Band bottom of a rectangular array of quantum dots with plane group p2mg

A particle in the infinite continuum has H = −∇²/(4π²) + V. The cell is spanned by perpendicular vectors of lengths 1 and 0.8. With centres in fractional coordinates, V = −3 in discs of radius 0.08 centred at (1/4, 1/4) and (3/4, 3/4); V = −6 in discs of radius 0.16 centred at (0, 1/2) and (1/2, 1/2); and V = 0 elsewhere. Bound its least energy E₀.

Bounds are rounded outwards (lower ones down, upper ones up), and each term in a sum's upper bound is rounded up. Percentage widths come from the printed numbers.

The discs fill f = 2×π×0.08²/0.8 ≈ 0.05027 and 2×π×0.16²/0.8 ≈ 0.20106 of the cell. So ⟨V⟩ ≈ −1.3572, its variance is σ² ≈ 5.849, and −6 ≤ E₀ ≤ −1.35. Wave vectors are listed in the reciprocal basis, so exp(2πi G·r) is periodic for integers G = (h, j), and |G|² = h² + 1.5625j². The ground state is periodic, and every wave but the constant has kinetic energy t = |G|² ≥ 1. Temple's bound fails, since 1 − 6 doesn't exceed ⟨V⟩. Capping all those t at 1 lowers H to 1 + V minus the projector on the constant. So E is a lower bound if 1 + V − E is positive, with harmonic mean at least 1. At E = −5.24 that mean is 1/(0.05027/3.24 + 0.20106/0.24 + 0.74867/6.24) ≈ 1.027.

The Fourier coefficients are V(G) = Σ V f F S, where F = 2J₁(x)/x at x = 2π|G| × radius, and S is the mean of exp(−2πi G·r) over the centres. Let w sum |V(G)|² over a set of equivalent G, so that by Parseval the w total σ². Among the first shells, it vanishes for (1, 0), (1, 2) and (3, 0). Off the constant, H ≥ t − 6, so by the Schur complement any E below −5 with Σ w/(t − 6 − E) ≤ ⟨V⟩ − E is a lower bound. Try E = −5.09, with F and w calculated from unrounded values:

G | count | t | x | F | S | w | w/(t − 0.91) ≤
(0, 1) | 2 | 1.5625 | 0.63, 1.26 | 0.951, 0.815 | 0, −1 | 1.9342 | 2.965
(1, 1) | 4 | 2.5625 | 0.80, 1.61 | 0.921, 0.709 | −1, 0 | 0.0772 | 0.047
(2, 0) | 2 | 4 | 1.01, 2.01 | 0.879, 0.573 | −1, 1 | 0.6243 | 0.203
(2, 1) | 4 | 5.5625 | 1.19, 2.37 | 0.834, 0.444 | 0, −1 | 1.147 | 0.247
(0, 2) | 2 | 6.25 | 1.26, 2.51 | 0.815, 0.393 | −1, 1 | 0.247 | 0.047

The remaining 1.82, or 31% of σ², has t ≥ 10.25 and adds at most 0.195. The total, 3.704, is under ⟨V⟩ − E ≥ 3.732, so E₀ ≥ −5.09, which beats −5.24.

Now keep all waves below t = Λ, and write [g] for a function's matrix in them. Schur's bound subtracts ([V²] − [V]²)/(Λ − 6 − E) from [V]. Capping the kinetic energy at Λ replaces [V] by [1/(Λ + V − E)]⁻¹ − Λ + E, since a positive g is at least [1/g]⁻¹. Either way, E is a lower bound if t plus that matrix has no eigenvalue below E.

waves | Λ | Ritz (upper) | Schur | capped | width/(⟨V⟩ − E₀) | time
1 | 1 | −1.35 | −6.21 | −5.24 | 191% | 5 ms
9 | 4 | −2.65 | −5.03 | −3.98 | 65% | 7 ms
23 | 10.25 | −3.24 | −3.67 | −3.52 | 14% | 8 ms
71 | 29 | −3.365 | −3.427 | −3.419 | 2.7% | 19 ms
199 | 80.6 | −3.3865 | −3.3962 | −3.3957 | 0.45% | 93 ms
603 | 239 | −3.3887 | −3.3907 | −3.3907 | 0.098% | 0.9 s

So −3.3907 ≤ E₀ ≤ −3.3887. From 71 waves on, the width falls about as Λ^−1.6. The Ritz state has kinetic energy 1.4, and 0.86% and 80% of its weight in the two sets of discs, which fill 5.0% and 20%.

Second-order perturbation theory has Σw/t ≈ 1.238 + 0.030 + 0.156 + 0.206 + 0.040, plus at most 0.178. Its energy, in [−3.21, −3.02], is provably too high.

At other strengths:

V scaled by | ⟨V⟩ | capped, one wave | E₀ from 199 waves
−1 | 1.36 | 0.21 | [0.547, 0.550]
0.25 | −0.34 | −0.87 | [−0.469, −0.468]
1 | −1.36 | −5.24 | [−3.3957, −3.3865]
4 | −5.43 | −23.21 | [−20.132, −20.069]